Two-sided bounds on the ionization energies of aminoacetonitrile

Aminoacetonitrile, C₂H₄N₂, has the SMILES NCC#N, whose order numbers its heavy atoms. The conformer taken has these (x, y, z) in Å and their images under x → −x: N1 (0, −0.54, 1.09), C2 (0, 0.55, 0.12), C3 (0, 0.13, −1.30), N4 (0, −0.26, −2.40), H on N1 (0.82, −1.13, 0.95), H on C2 (−0.88, 1.18, 0.29). Ĥ is the Coulomb Hamiltonian of 8 electrons (22 more are frozen) in 7 orbitals: 10a′² 11a′² 3a″² 12a′² of Hartree–Fock (RHF) in cc-pVDZ, and the span of their 3 most occupied MP2 natural virtuals. Its rounded integrals define a finite-basis problem, not the continuum one. Energies are in eV, with totals counted from E(RHF) = −186.961 Eh. The Fock levels are 10a′ −15.28 (86% on N4), 11a′ −12.83 (41% on N4), 3a″ −12.44 (51% on N4), 12a′ −11.73 (73% on N1), 13a′ 9.34 (51% on C3), 4a″ 9.65 (52% on C3) and 14a′ 27.70. Percentages are uncertified weights of orbitals on atoms and, below, of vectors in excitations i → a of the RHF determinant (only the largest are listed).

ψ is the lowest of 260 ¹A′ states (in Cs). Bound the vertical ionization energies I₁ ≤ I₂ ≤ …, counted within each symmetry, to ²A′ and ²A″ states of C₂H₄N₂⁺ in the same orbitals, with trial spaces of up to n + 1 holes and n particles (1h, 2h1p, …) and sharp floors under higher levels. Bounds are rounded outwards. Widths are taken from the printed bounds; other table entries, intermediate steps and diagnostics use unrounded values.

As exceptions, the intervals for I + ε and comparisons between bounds come from the printed numbers. In the tables, the Ritz value θ₁ is an upper bound, and so is rounded up.

A converged Temple bound fixes ψ's energy at −2.5750. Counted from there, Ritz values θ_j are upper bounds on I_j. Let W be the Gram matrix of their residuals, with W₁₁ = σ₁². Let β_m be level m + 1, rounded down after an untimed diagonalization and proved by a Cholesky factorization, so that I_(m+1) ≥ β_m. If θ_m < β_m, the eigenvalues of the m×m matrix θ_j δ_jk − W_jk/√((β_m − θ_j)(β_m − θ_k)) are lower bounds on I₁ to I_m (Lehmann; Temple for m = 1).

²A′ has 404 states, beginning with 91% 12a′ hole, 86% 11a′ hole, 83% 10a′ hole and 40% 3a″ 12a′ → 4a″, and β₁ = 13.17, β₂ = 13.79 and β₃ = 20.89. The bare 12a′ hole has θ = 11.727 + 2.575, and 5.7% of its variance is from 2h1p terms; its largest part is 22% 11a′ 3a″ 12a′ → 13a′ 4a″. At 5h4p, θ₁ = 11.673, θ₂ = 13.173, W₁₁ = 0.3736, W₂₂ = 0.1333 and |W₁₂| = 0.1109. Temple gives I₁ ≥ 11.673 − 0.3736/(13.17 − 11.673) ≈ 11.42. For m = 2 the diagonal is 11.673 − 0.3736/2.117 = 11.50 and 13.173 − 0.1333/0.617 = 12.96, and the coupling 0.1109/√(2.117×0.617) = 0.0970, so I₁ ≥ 11.48 and I₂ ≥ 12.96.
space | size | ms | θ₁ | σ₁ | I₁ ≥ (m = 1) | I₁ ≥ (m = 2) | I₁ ≥ (m = 3) | I₂ without β₁ | I₃ without β₂
1h | 3 | 2 | 14.31 | 11.2 | – | – | −35.17 | [−6.93, 15.41] | [−1.18, 17.86]
2h1p | 29 | 2 | 14.00 | 10.4 | – | – | −4.95 | [1.98, 14.95] | [5.04, 15.44]
3h2p | 127 | 4 | 11.84 | 3.60 | 2.15 | −3.08 | 10.33 | [11.00, 13.29] | [12.40, 14.14]
4h3p | 277 | 9 | 11.79 | 3.02 | 5.22 | 5.09 | 10.74 | [12.69, 13.23] | [13.42, 13.84]
5h4p | 375 | 16 | 11.673 | 0.611 | 11.423 | 11.489 | 11.632 | [13.155, 13.174] | [13.732, 13.798]
6h5p | 401 | 18 | 11.671 | 0.341 | 11.592 | 11.614 | 11.657 | [13.1709, 13.1721] | [13.7909, 13.7923]
At 3h2p, m = 3 is 6.4 times as tight as Temple.

²A″ has 380 states, beginning with 94% 3a″ hole, 48% 3a″ 12a′ → 13a′, 48% 3a″ 12a′ → 13a′ and 78% 10a′ 12a′ → 4a″, and β₁ = 21.80, β₂ = 22.01 and β₃ = 22.49. The bare 3a″ hole has θ = 12.442 + 2.575, and 10% of its variance is from 2h1p terms; its largest part is 18% 10a′ 11a′ 3a″ → 13a′ 14a′. At 2h1p, Temple gives I₁ ≥ 14.636 − 8.947²/(21.80 − 14.636) ≈ 3.46.
space | size | ms | θ₁ | σ₁ | I₁ ≥ (m = 1) | I₁ ≥ (m = 2) | I₁ ≥ (m = 3)
1h | 1 | 1 | 15.02 | 9.75 | 0.98 | – | –
2h1p | 23 | 1 | 14.64 | 8.95 | 3.46 | – | –
3h2p | 117 | 3 | 12.98 | 2.56 | 12.23 | – | –
4h3p | 263 | 7 | 12.94 | 1.98 | 12.49 | 12.50 | 12.52
5h4p | 357 | 14 | 12.8856 | 0.250 | 12.8785 | 12.8785 | 12.8789
6h5p | 379 | 17 | 12.8850 | 0.00618 | 12.8849 | 12.8849 | 12.8849

The best bounds, including those from β, compare with Koopmans' theorem (ε is the Fock level, as rounded) as follows, for the distinct tabulated levels enclosed to within 2 eV:
state | largest part | I | width/I | Koopmans' −ε | I + ε
1 ²A′ | 91% 12a′ hole | [11.657, 11.671] | 0.12% | 11.73 | [−0.073, −0.059]
1 ²A″ | 94% 3a″ hole | [12.8849, 12.8850] | 0.00078% | 12.44 | [0.4449, 0.4450]
2 ²A′ | 86% 11a′ hole | [13.1709, 13.1721] | 0.0091% | 12.83 | [0.3409, 0.3421]
3 ²A′ | 83% 10a′ hole | [13.7909, 13.7923] | 0.010% | 15.28 | [−1.4891, −1.4877]